Cutting an acyclic C₁₂H₁₄ non-Kekulé diradical into fragments: lower bounds in the Hubbard model

The molecule is C₁₂H₁₄, with the SMILES [CH2]C=CC=C(C=CC=C)C([CH2])=C. Its 12 carbons, numbered in that order, have one π orbital each, and the 11 bonds are 1–2–…–9, 10–11, 5–10 and 10–12. The Hamiltonian is H = −t Σ hᵢⱼ + U Σ nᵢ↑nᵢ↓, where hᵢⱼ = Σσ (c†ᵢσ cⱼσ + h.c.) hops along a bond. Here t = 1 and U = 3, so energies are in units of t.

We bound E₀, the lowest energy of this finite lattice model with 12 π electrons, using interacting pieces of at most six atoms.

Bounds are rounded outwards (lower ones down, upper ones up), unless marked “about”. Gaps and percentages come from the printed numbers.

From above, the best determinant found, with Sᶻ = 1, gives −6.483 and a Lanczos vector of spin 1 over 853,776 determinants gives E₀ ≤ −7.541, with a hopping energy of −11.8. For a lower bound, put xᵢ = nᵢ − 1 and qᵢ = xᵢ²/2. Since Σxᵢ = 0, the on-site terms equal 3Σqᵢ. If H is cut into pieces, E₀ is at least the sum of their lowest eigenvalues, each taken over all electron numbers N and spins S (Anderson's bound).

Start with the bonds. Each term is shared equally among those of the 11 pieces that contain it. Like pieces share a row.

piece | how many | N, S | energy ≥
−h₁₂ + 3q₁ + (3/2)q₂ | 2 | 2, 0 | −1.16970
−h₂₃ + (3/2)(q₂ + q₃) | 4 | 2, 0 | −1.38601
−h₄₅ + (3/2)q₄ + q₅ | 2 | 2, 0 | −1.47039
−h₅,₁₀ + q₅ + q₁₀ | 1 | 2, 0 | −1.56156
−h₁₀,₁₁ + q₁₀ + 3q₁₁ | 2 | 2, 0 | −1.23607

So E₀ ≥ −2×1.16970 − 4×1.38601 − 2×1.47039 − 1.56156 − 2×1.23607 = −14.85792. The pieces' ground states disagree: ⟨q₁₀⟩ is 0.138 in {10, 11} but 0.189 in {5, 10} (the symmetry-averaged trial state has 0.152). Moving a little of a term to the piece where it contributes the higher energy raises the sum.

The next table tunes the shares, then adds a free-electron piece that spans the whole graph (its minimum is −Σ|one-electron levels|), and then lets overlapping pieces trade terms Sᵢ·Sⱼ, xᵢxⱼ and longer hops that cancel in the sum. A piece that lies inside a larger one is dropped.

pieces | how many | atoms in each | equal | tuned | free piece | trades | gap/hopping energy | seconds
bonds | 11 | 2 | −14.858 | −14.770 | −11.493 | −11.493 | 33% | 0.7
stars (an atom and its neighbours) | 8 | 3–4 | −9.334 | −8.441 | −8.441 | −8.413 | 7.4% | 1.0
connected triples | 12 | 3 | −10.077 | −9.255 | −9.116 | −9.055 | 13% | 1.1
connected sets of four | 14 | 4 | −10.221 | −8.262 | −8.262 | −8.098 | 4.7% | 2.6
bonds with all their neighbours | 7 | 4–6 | −9.454 | −8.172 | −8.172 | −7.997 | 3.9% | 5.1

For the bonds with all their neighbours, the three steps remove 67%, 0% and 9% of the equal shares' gap. Without the free piece, the tuned bonds do worse than simply dropping U, which gives about −13.86.

Here is a whole certificate on the bonds with all their neighbours, with the shares from the column “trades” rounded. Copies are images under the symmetries of H. A piece's slack is its mean in the symmetry-averaged trial state less its bound.

piece | copies | N, S | energy ≥ | slack
−0.97h₁₂ − 0.03h₁₄ − 0.75h₂₃ − 0.42h₃₄ + 3q₁ + 3.04q₂ + 1.89q₃ + 0.1q₄ + 0.07x₂x₃ − 0.16x₂x₄ − 0.51x₃x₄ + 0.13S₂·S₃ + 0.22S₂·S₄ − 0.36S₃·S₄ | 2 | 4, 0 | −1.420 | 0.025
−0.23h₂₃ − 0.07h₂₅ − 0.36h₃₄ − 0.38h₄₅ − 0.04q₂ + 1.25q₃ + 1.9q₄ − 0.03q₅ − 0.07x₂x₃ + 0.16x₂x₄ + 0.62x₃x₄ − 0.02x₃x₅ − 0.24x₄x₅ − 0.13S₂·S₃ − 0.22S₂·S₄ + 0.25S₃·S₄ + 0.01S₃·S₅ − 0.06S₄·S₅ | 2 | 4, 0 | −0.764 | 0.054
−0.19h₃₄ − 0.04h₃₆ − 0.03h₃,₁₀ − 0.23h₄₅ − 0.1h₅₆ − 0.07h₅,₁₀ − 0.14q₃ + 0.82q₄ + 0.68q₅ + 0.03q₆ + 0.01q₁₀ − 0.11x₃x₄ + 0.02(x₃x₅ + x₅x₆ + x₅x₁₀) + 0.13x₄x₅ + 0.03(x₄x₆ + x₄x₁₀) − 0.02x₆x₁₀ + 0.11S₃·S₄ − 0.01S₃·S₅ + 0.09S₄·S₅ − 0.08S₄·S₆ − 0.15S₄·S₁₀ − 0.06(S₅·S₆ + S₅·S₁₀) + 0.02S₆·S₁₀ | 2 | 4, 1 or 6, 1 | −0.485 | 0.048
−0.22(h₄₅ + h₅₆) − 0.01(h₄,₁₁ + h₄,₁₂ + h₆,₁₁ + h₆,₁₂) − 0.8h₅,₁₀ − 0.97(h₁₀,₁₁ + h₁₀,₁₂) + 0.15(q₄ + q₆) + 1.7q₅ + 2.98q₁₀ + 3(q₁₁ + q₁₂) + 0.09(x₄x₅ + x₅x₆) − 0.06x₄x₆ − 0.01(x₄x₁₀ + x₆x₁₀) − 0.04x₅x₁₀ + 0.03(S₄·S₅ + S₅·S₆) + 0.16S₄·S₆ + 0.13(S₄·S₁₀ + S₆·S₁₀) + 0.12S₅·S₁₀ | 1 | 6, 0 | −2.009 | 0.069
−0.03(h₁₂ + h₃₄ + h₆₇ + h₈₉ + h₁₀,₁₁ + h₁₀,₁₂) + 0.03(h₁₄ + h₃,₁₀ + h₆₉ + h₇,₁₀) − 0.02(h₂₃ + h₇₈) + 0.07(h₂₅ + h₅₈) + 0.04(h₃₆ + h₄₇) − 0.07(h₄₅ + h₅₆) + 0.01(h₄,₁₁ + h₄,₁₂ + h₆,₁₁ + h₆,₁₂) − 0.06h₅,₁₀ | 1 | free | −0.674 | 0.157

So E₀ ≥ −2×1.420 − 2×0.764 − 2×0.485 − 2.009 − 0.674 = −8.021. The slacks of all copies add up to 0.480, which is this certificate's gap, and 33% of that lies in the free piece. The best entry in the table of all the cuts gives −7.997 ≤ E₀ ≤ −7.541.